Is there a complete gap above band 1 of a hexagonal lattice with plane group p3?

An atom in the infinite continuum has H = −∇² + V with

V = −[sin x − sin y − sin(x − y)] − 0.8 [cos(2x − y) + cos(x − 2y) + cos(x + y)] − 0.6 [cos(3x − y) + cos(2x − 3y) + cos(x + 2y)].

The coordinates are the phases bᵢ·r of the cell's reciprocal basis, so ∇² = ∂x² + ∂x∂y + ∂y², with energies in units of ħ²b₁²/2m. Reciprocal vectors G = (h, j) have integer entries, and |G|² = h² + hj + j². Bound Δ = min E₂(k) − max E₁(k), over the whole Brillouin zone of the primitive cell.

Bounds are rounded outwards (lower ones down, upper ones up), and squared distances are rounded up. Percentages and bounds on Δ come from the printed numbers, unless marked “before rounding” or “by slope”.

Term by term V ≥ −(1×3 + 0.8×3 + 0.6×3) = −7.2, and subdividing the cell proves V ≥ v = −4.21. Treated as separate oscillators (uncertified), the wells give Δ ≈ 1.9.

well at (in units of π) | per primitive cell | V | curvatures κ | quanta √(2κ) | lowest level
(0, 0) | 1 | −4.20 | 9.90, 9.90 | 4.45, 4.45 | 0.25
(2/3, 4/3) | 1 | −4.10 | 1.75, 1.75 | 1.87, 1.87 | −2.23
(0.90, 0.59) | 3 | −0.12 | 4.08, 6.20 | 2.86, 3.52 | 3.07

Symmetry and time reversal leave 1/6 of the zone, a triangle with corners Γ = (0, 0), K′ = (2/3, −1/3) and K = (1/3, 1/3), where |k|² ≤ 1/3. Plane waves up to a cutoff give upper bounds. On the rest H(k) ≥ d(G) = (|G| − |k|max)² − 4.21. If every d exceeds −0.5, subtracting Σ V|G⟩⟨G|V/(d + 0.5) over them (Schur) gives a lower matrix, whose levels below −0.5 are lower bounds at every k. Where a coarse search puts the edges, the two matrices give:

G² up to | waves | least d | E₁ at K′ | E₂ at K′
3 | 13 | (√4 − 0.577)² − 4.21 ≈ −2.2 | ≤ −1.69, no lower bound | ≤ −0.11, no lower bound
4 | 19 | (√7 − 0.577)² − 4.21 ≈ 0.1 | [−3.91, −1.92] | [−2.60, −0.33]
13 | 55 | (√16 − 0.577)² − 4.21 ≈ 7.5 | [−2.0470, −2.0422] | [−0.628, −0.611]
27 | 97 | (√28 − 0.577)² − 4.21 ≈ 18.0 | [−2.04510, −2.04497] | [−0.62198, −0.62142]
49 | 187 | (√52 − 0.577)² − 4.21 ≈ 39.8 | [−2.04507, −2.04506] | [−0.62186, −0.62185]

With 187 waves, the symmetry points and corners show that Δ ≤ −0.62 + 2.05 = 1.43:

k | levels for V = 0 | E₁ | E₂
Γ | 0, 1 (×6) | [−2.05, −2.04] | [−0.59, −0.58]
M = (1/2, 0) | 1/4 (×2) | [−2.05, −2.04] | [−0.62, −0.61]
K′ | 1/3 (×3) | [−2.05, −2.04] | [−0.63, −0.62]

In between, use that H(k) − |k|² is affine in k. Cut the domain into six cells and freeze the lowest state of each centre. Its energy is at least E₁ and convex in k, so the corners prove E₁ ≤ −2.01:

corners | top Ritz value there
Γ, (1/3, −1/6), (1/6, 1/6) | −2.01, −2.01, −2.01
(1/6, 1/6), (1/3, −1/6), (1/3, 1/12) | −2.02, −2.01, −2.03
(1/6, 1/6), (1/3, 1/12), K | −2.02, −2.03, −2.01
(1/3, −1/6), (1/2, 0), (1/3, 1/12) | −2.01, −2.02, −2.03
(1/3, −1/6), K′, (1/2, 0) | −2.01, −2.01, −2.01
(1/3, 1/12), (1/2, 0), K | −2.03, −2.02, −2.01

For E₂, cut the domain afresh, and in each cell add to the lower matrix a large multiple of the projector on the centre's lowest state. That has rank one, so the least eigenvalue μ is still at most E₂. For any point c, μ − |k − c|² is concave in k, so its least value at the corners bounds the whole cell. With rounded entries this gives E₂ ≥ −0.66:

corners | μ there | c | squared distance to c | least difference
Γ, (1/3, −1/6), (1/6, 1/6) | −0.59, −0.61, −0.61 | (0.21, 0) | 0.05, 0.03, 0.03 | −0.64
(1/6, 1/6), (1/3, −1/6), (1/3, 1/12) | −0.61, −0.61, −0.62 | (0.29, 0) | 0.03, 0.03, 0.02 | −0.64
(1/6, 1/6), (1/3, 1/12), K | −0.61, −0.62, −0.63 | (0.29, 0.25) | 0.04, 0.03, 0.02 | −0.65
(1/3, −1/6), (1/2, 0), (1/3, 1/12) | −0.61, −0.63, −0.62 | (0.44, −0.06) | 0.04, 0.02, 0.02 | −0.65
(1/3, −1/6), K′, (1/2, 0) | −0.61, −0.63, −0.62 | (0.54, −0.19) | 0.04, 0.02, 0.04 | −0.66
(1/3, 1/12), (1/2, 0), K | −0.62, −0.62, −0.63 | (0.41, 0.19) | 0.03, 0.03, 0.02 | −0.65

Conversely, E₁ ≥ −2.045063 at K′ and E₂ ≤ −0.621852 there too, so Δ ≤ 1.423211. The slack is the distance to that, as a share of its size. Now bisect the worst cell repeatedly, each half keeping its parent's bound if that is better. Here the corner values and distances aren't rounded. For comparison, the last column uses only that √(E + 4.21) has slope at most 1 in k, with at least as many cells.

cells | max E₁ ≤ | min E₂ ≥ | Δ ≥ | slack | time | Δ ≥, by slope
1 + 1 | −1.93 | −0.73 | 1.20 | 16% | 90 ms | −0.81
6 + 6 | −2.014 | −0.646 | 1.368 | 3.9% | 0.6 s | 0.25
24 + 24 | −2.037 | −0.626 | 1.411 | 0.86% | 2.6 s | 0.84
100 + 100 | −2.0432 | −0.6219 | 1.4213 | 0.13% | 9.9 s | 1.13
400 + 100 | −2.04469 | −0.62186 | 1.42283 | 0.027% | 17 s | 1.27
1600 + 100 | −2.045054 | −0.621856 | 1.423198 | 0.00091% | 41 s | 1.35

So 1.423198 ≤ Δ ≤ 1.423211, and the gap is complete. Before rounding, the cutoff's uncertainty in the two levels behind the upper bound makes up 6.4% of this interval. Discarding the cells whose bounds rule them out puts the minimum within 0.037 of K′, up to symmetry. The oscillator estimate is about 1.3 times the gap.

The same proof at other depths gives:

V scaled by | max E₁ | min E₂ | Δ
0.25 | [−0.03, −0.02] | [0.26, 0.27] | [0.28, 0.30]
0.5 | [−0.61, −0.60] | [0.09, 0.10] | [0.69, 0.71]
0.75 | [−1.30, −1.28] | [−0.22, −0.21] | [1.06, 1.09]
1 | [−2.045063, −2.045054] | [−0.621856, −0.621852] | [1.423198, 1.423211]